A sum of squares for two coupled anharmonic coordinates

(a) A particle in two dimensions has H = −∇² + V with V = x⁴/4 + x²y²/4 + 2y⁴ + 4x² (ħ²/2m = 1). E₀ is its lowest energy. Enclose E₀ between a sum of squares and a Gaussian.
(b) As in (a), with V = x⁴/4 + 2x²y² + 2y⁴ + 4x².
(c) As in (a), with V = x⁴/4 + 9x²y² + 2y⁴ + 4x².

Bounds are rounded outwards (lower ones down, upper ones up). Gaps and percentages come from the rounded numbers as printed.

(a) For any real vector field W, H = ΣAᵢ†Aᵢ + U with Aᵢ = ∂ᵢ + Wᵢ and U = V + div W − |W|². So E₀ ≥ min U.

W = (3x/2, 3y/2) has div W = 3 and |W|² = 9x²/4 + 9y²/4, so
  U = x⁴/4 + x²y²/4 + 2y⁴ + 7x²/4 − 9y²/4 + 3
    = (1/4)(x² + y²/2 − 1/2)² + (31/16)(y² − 17/31)² + 2x² + 73/31
and E₀ ≥ 73/31 > 2.35.

W = (21x/10, 13y/10) has div W = 17/5 and |W|² = 441x²/100 + 169y²/100, so
  U = x⁴/4 + x²y²/4 + 2y⁴ − 41x²/100 − 169y²/100 + 17/5
    = (1/4)(x² + y²/4 − 41/50)² + (127/64)(y² − 2/5)² + x²y²/8 + 3643/1250
and E₀ ≥ 3643/1250 > 2.91.

Upper bound. Let ψ² be Gaussian with variances (α, β) and mean 0, so that its kinetic energy is 1/(4α) + 1/(4β). Here ⟨V⟩ = 3α²/4 + αβ/4 + 6β² + 4α. With α = 1/4 and β = 1/4, E₀ ≤ (1 + 1) + (3/64 + 1/64 + 3/8 + 1) = 55/16 < 3.44.

So 2.91 ≤ E₀ ≤ 3.44, a gap of 16% of the zero-point energy. Numerically (uncertified) E₀ ≈ 3.398. On the same scale the lower bounds 2.35 and 2.91 miss it by 31% and 14%, and the upper by 1.2%.

(b) W = (3x/2, 3y/2) has div W = 3 and |W|² = 9x²/4 + 9y²/4, so
  U = x⁴/4 + 2x²y² + 2y⁴ + 7x²/4 − 9y²/4 + 3
    = (1/4)(x² − 1/2)² + 2(y² − 9/16)² + 2x²y² + 2x² + 295/128
and E₀ ≥ 295/128 > 2.30.

W = (17x/8, 5y/4) has div W = 27/8 and |W|² = 289x²/64 + 25y²/16, so
  U = x⁴/4 + 2x²y² + 2y⁴ − 33x²/64 − 25y²/16 + 27/8
    = (1/4)(x² + 5y²/2 − 33/32)² + (7/16)(y² − 5/16)² + 3x²y²/4 + 785/256
and E₀ ≥ 785/256 > 3.06.

Upper bound. Here ⟨V⟩ = 3α²/4 + 2αβ + 6β² + 4α. With α = 1/4 and β = 1/4, E₀ ≤ (1 + 1) + (3/64 + 1/8 + 3/8 + 1) = 227/64 < 3.55.

So 3.06 ≤ E₀ ≤ 3.55, a gap of 14% of the zero-point energy. Numerically (uncertified) E₀ ≈ 3.508. On the same scale the lower bounds 2.30 and 3.06 miss it by 34% and 13%, and the upper by 1.2%.

(c) W = (3x/2, 3y/2) has div W = 3 and |W|² = 9x²/4 + 9y²/4, so
  U = x⁴/4 + 9x²y² + 2y⁴ + 7x²/4 − 9y²/4 + 3
    = (1/4)(x² − 1/2)² + 2(y² − 9/16)² + 9x²y² + 2x² + 295/128
and E₀ ≥ 295/128 > 2.30.

W = (13x/6, 3y/2) has div W = 11/3 and |W|² = 169x²/36 + 9y²/4, so
  U = x⁴/4 + 9x²y² + 2y⁴ − 25x²/36 − 9y²/4 + 11/3
    = (1/4)(x² + 5y²/2 − 25/18)² + (7/16)(y² − 37/63)² + 31x²y²/4 + 1720/567
and E₀ ≥ 1720/567 > 3.03.

Upper bound. Here ⟨V⟩ = 3α²/4 + 9αβ + 6β² + 4α. With α = 1/5 and β = 1/5, E₀ ≤ (5/4 + 5/4) + (3/100 + 9/25 + 6/25 + 4/5) = 393/100 = 3.93.

So 3.03 ≤ E₀ ≤ 3.93, a gap of 23% of the zero-point energy. Numerically (uncertified) E₀ ≈ 3.857. On the same scale the lower bounds 2.30 and 3.03 miss it by 40% and 21%, and the upper by 1.9%.